LiBe⁶⁺ at a bond length of 0.5, 3dσ state: a lower bound for an excited state, by cutting at its nodes

An electron moves around two fixed nuclei on the z axis: A, of charge 4, at z = −0.25, and B, of charge 3, at z = 0.25. Its distances are a from A and b from B. In atomic units, without the constant Coulomb energy between A and B,
  H = −∇²/2 + V, with V = −4/a − 3/b.
Use the prolate spheroidal coordinates λ = 2(a + b) and μ = 2(a − b), and let p = λ² − μ², so that λ ≥ 1, −1 ≤ μ ≤ 1 and V = 4μ/p − 28λ/p. The eigenfunctions with angular momentum 0 about the axis can be taken to be a function of λ times a function of μ. E is the energy of the one with no nodes in λ and two nodes in μ, named here by its united-atom limit. Numerically, E ≈ −2.84209 (computed). The task is to prove E ≥ −2.844 without a basis set.

On functions of λ and μ, 0.125p(H + 2.844) acts as the sum of
  L = −(λ² − 1)∂²/∂λ² − 2λ∂/∂λ + 0.3555λ² − 3.5λ and
  M = −(1 − μ²)∂²/∂μ² + 2μ∂/∂μ + 0.5μ − 0.3555μ².
Let F be L's eigenvalue with no nodes, and G be M's with two nodes. If −2.844 is replaced by a higher energy, F + G falls, because p > 0, and it vanishes at E. So the claim is that F + G ≥ 0. Numerically F ≈ −5.81615 and G ≈ 5.82065, so the two lower bounds can afford to lose 0.00450 between them.

To bound an eigenvalue with n nodes, cut the range at any n points. Vanishing there is n conditions, so by the min–max principle the eigenvalue is at least the lowest of the pieces' own lowest eigenvalues, for functions that vanish at the cuts. Nothing is lost if the cuts are at the true nodes. By Barta's inequality, a piece's lowest eigenvalue is at least the infimum of w = Lφ/φ, or Mφ/φ, for any smooth φ that is positive inside it. Take φ to be exp(−S) times a factor that vanishes at the cuts, with separate coefficients in S on each piece. Each round works on one variable, and first tries moving its cuts, if any are free to move. If there are none, or that wins back too little of the loss, it adds a term instead. The terms to try are drawn at random from a short list, with some constants sized from the computed mean of λ. They are judged by the total over the pieces, since moving the cuts can share out a gain. Optimized values are only computed. The losses come from the printed numbers, as does the final percentage, which is rounded up.

λ needs no cut.
On λ ≥ 1, with φ = exp(−αλ),
  w = −α²(λ² − 1) + (2α − 3.5)λ + 0.3555λ².
The best choice is α ≈ 0.211, for which inf w ≈ −7.57.

First cut μ at the nodes of the united atom's spherical harmonic, μ = −0.58 and 0.58. With only μ in S, some piece has no bound (computed), so include μ² too.
On −1 ≤ μ ≤ −0.58, with φ = (−0.58 − μ) exp(−αμ − βμ²),
  w = 2β(1 − μ²) + (0.5 − 2α)μ − (4β + 0.3555)μ² − 2α(1 − μ²)/(−0.58 − μ) − 2μ/(−0.58 − μ) − 4βμ(1 − μ²)/(−0.58 − μ) − (1 − μ²)(α + 2βμ)².
The best choice is α ≈ 1.03 and β ≈ 0.169, for which inf w ≈ 5.29.
On −0.58 ≤ μ ≤ 0.58, with φ = (0.58 + μ)(0.58 − μ) exp(−αμ − βμ²),
  w = 2β(1 − μ²) + (0.5 − 2α)μ − (4β + 0.3555)μ² − (6μ² − 2)/((0.58 + μ)(0.58 − μ)) − 4αμ(1 − μ²)/((0.58 + μ)(0.58 − μ)) − 8βμ²(1 − μ²)/((0.58 + μ)(0.58 − μ)) − (1 − μ²)(α + 2βμ)².
The best choice is α ≈ 0.027 and β ≈ −0.034, for which inf w ≈ 5.87.
On 0.58 ≤ μ ≤ 1, with φ = (μ − 0.58) exp(−αμ − βμ²),
  w = 2β(1 − μ²) + (0.5 − 2α)μ − (4β + 0.3555)μ² + 2α(1 − μ²)/(μ − 0.58) + 2μ/(μ − 0.58) + 4βμ(1 − μ²)/(μ − 0.58) − (1 − μ²)(α + 2βμ)².
The best choice is α ≈ −1.07 and β ≈ 0.213, for which inf w ≈ 6.19.

Round 1. The bounds lose 1.8 on F and 0.53 on G, so work on F. The best S is about 0.2λ, for which w is −3.2, −5.3, −7.5, −0.6 and 64.2 at λ = 1.2, 2.2, 4.4, 9.6 and 20. Try another term in S:
  term | inf w
  1/(5 + λ) | −6.1162
  ln(λ) | −5.8302
  λ² | not tried, as it would send w to −∞ for large λ
  1/(1 + λ) | −6.0684
Keep ln(λ), so that S = αλ + β ln(λ).

Round 2. The bounds lose 0.014 on F and 0.53 on G, so work on G. The lowest piece is −1 ≤ μ ≤ −0.58. A piece's level rises as it shrinks, so adjust the cuts numerically, towards equal bounds. Rounded, the new cuts are at μ = −0.61005 and 0.55573, and inf w on the pieces is 5.8137, 5.8136 and 5.8137.

Round 3. The bounds lose 0.014 on F and 0.0071 on G, so work on F. The best S is about 0.5847λ − 1.819 ln(λ), for which w is −5.748, −5.827, −5.824, −5.689 and −3.507 at λ = 1.2, 2.2, 4.4, 9.6 and 20. Try another term in S:
  term | inf w
  λ² | not tried, as it would send w to −∞ for large λ
  ln(1 + λ) | −5.8245
  1/λ | −5.8265
  λ³ | not tried, as it would send w to −∞ for large λ
Keep ln(1 + λ), so that S = αλ + β ln(λ) + γ ln(1 + λ).

Round 4. The bounds lose 0.0084 on F and 0.0071 on G, so work on F. The best S is about 0.592227λ − 1.69 ln(λ) − 0.195 ln(1 + λ), for which w is −5.6855, −5.8232, −5.8215, −5.7945 and −5.1292 at λ = 1.2, 2.2, 4.4, 9.6 and 20. Try another term in S:
  term | inf w
  ln(5 + λ) | −5.8223
  1/(1 + λ) | −5.8200
  λ³ | not tried, as it would send w to −∞ for large λ
  λ² | not tried, as it would send w to −∞ for large λ
Keep 1/(1 + λ), so that S = αλ + β ln(λ) + γ ln(1 + λ) + δ/(1 + λ).

Round 5. The bounds lose 0.0039 on F and 0.0071 on G, so work on G. An attempt to move the cuts gains little. The piece whose bound is furthest below its own computed level is 0.55573 ≤ μ ≤ 1, where the best S is about −0.96172μ + 0.189μ², for which w is 8.1100, 5.9172, 5.8149, 5.8201 and 5.8207 at μ = 0.58, 0.68, 0.78, 0.88 and 0.96. Try another term in S:
  term | inf w on each piece
  1/(2 − μ) | 5.8231, 5.8145, 5.8231
  ln(1 + μ²) | 5.8232, 5.8142, 5.8253
  μ⁶ | 5.8216, 5.8142, 5.8231
  μ³ | 5.8227, 5.8143, 5.8245
Keep ln(1 + μ²), which has the highest total, so that S = αμ + βμ² + γ ln(1 + μ²).

Round 6. The bounds lose 0.0039 on F and 0.0065 on G, so work on G. The lowest piece is −0.61005 ≤ μ ≤ 0.55573. A piece's level rises as it shrinks, so adjust the cuts numerically, towards equal bounds. Rounded, the new cuts are at μ = −0.6099 and 0.5554, and inf w on the pieces is 5.82035, 5.82029 and 5.82041.

Round 7. The bounds lose 0.0039 on F and 0.00036 on G, so work on F. The best S is about 0.596238λ − 2.08173 ln(λ) + 0.135 ln(1 + λ) − 0.69/(1 + λ), for which w is −5.7487, −5.8200, −5.8193, −5.8059 and −5.7070 at λ = 1.2, 2.2, 4.4, 9.6 and 20. Try another term in S:
  term | inf w
  1/λ | −5.81643
  ln(5 + λ) | −5.81744
  1/(5 + λ) | −5.81786
Keep 1/λ, so that S = αλ + β ln(λ) + γ ln(1 + λ) + δ/(1 + λ) + η/λ.

The bounds are now about −5.81643 and 5.82029, whose sum is safely positive. So it is enough to prove F ≥ −5.818 and G ≥ 5.818. On each piece, try subsets of the terms, and keep the fewest that leave room for rounding. Round their coefficients one at a time, optimizing the rest again. With these rounded coefficients, each piece's inequality is one for a polynomial on an interval, and is proved by Bernstein subdivision:
  λ ≥ 1: φ = exp(−S) with S = 0.5955λ − 1.922 ln(1 + λ) + 0.87/(1 + λ) + 0.74/λ gives w ≥ −5.818
  −1 ≤ μ ≤ −0.6099: φ = (−0.6099 − μ) exp(−S) with S = 1.622μ + 0.184μ² + 0.48 ln(1 + μ²) gives w ≥ 5.818
  −0.6099 ≤ μ ≤ 0.5554: φ = (0.5554 − μ)(0.6099 + μ) exp(−S) with S = 0.0827μ − 0.025μ² gives w ≥ 5.818
  0.5554 ≤ μ ≤ 1: φ = (μ − 0.5554) exp(−S) with S = −1.328μ + 0.17μ² + 0.4 ln(1 + μ²) gives w ≥ 5.818
Hence F + G ≥ 0, and E ≥ −2.844, which is within 0.068% of the computed E.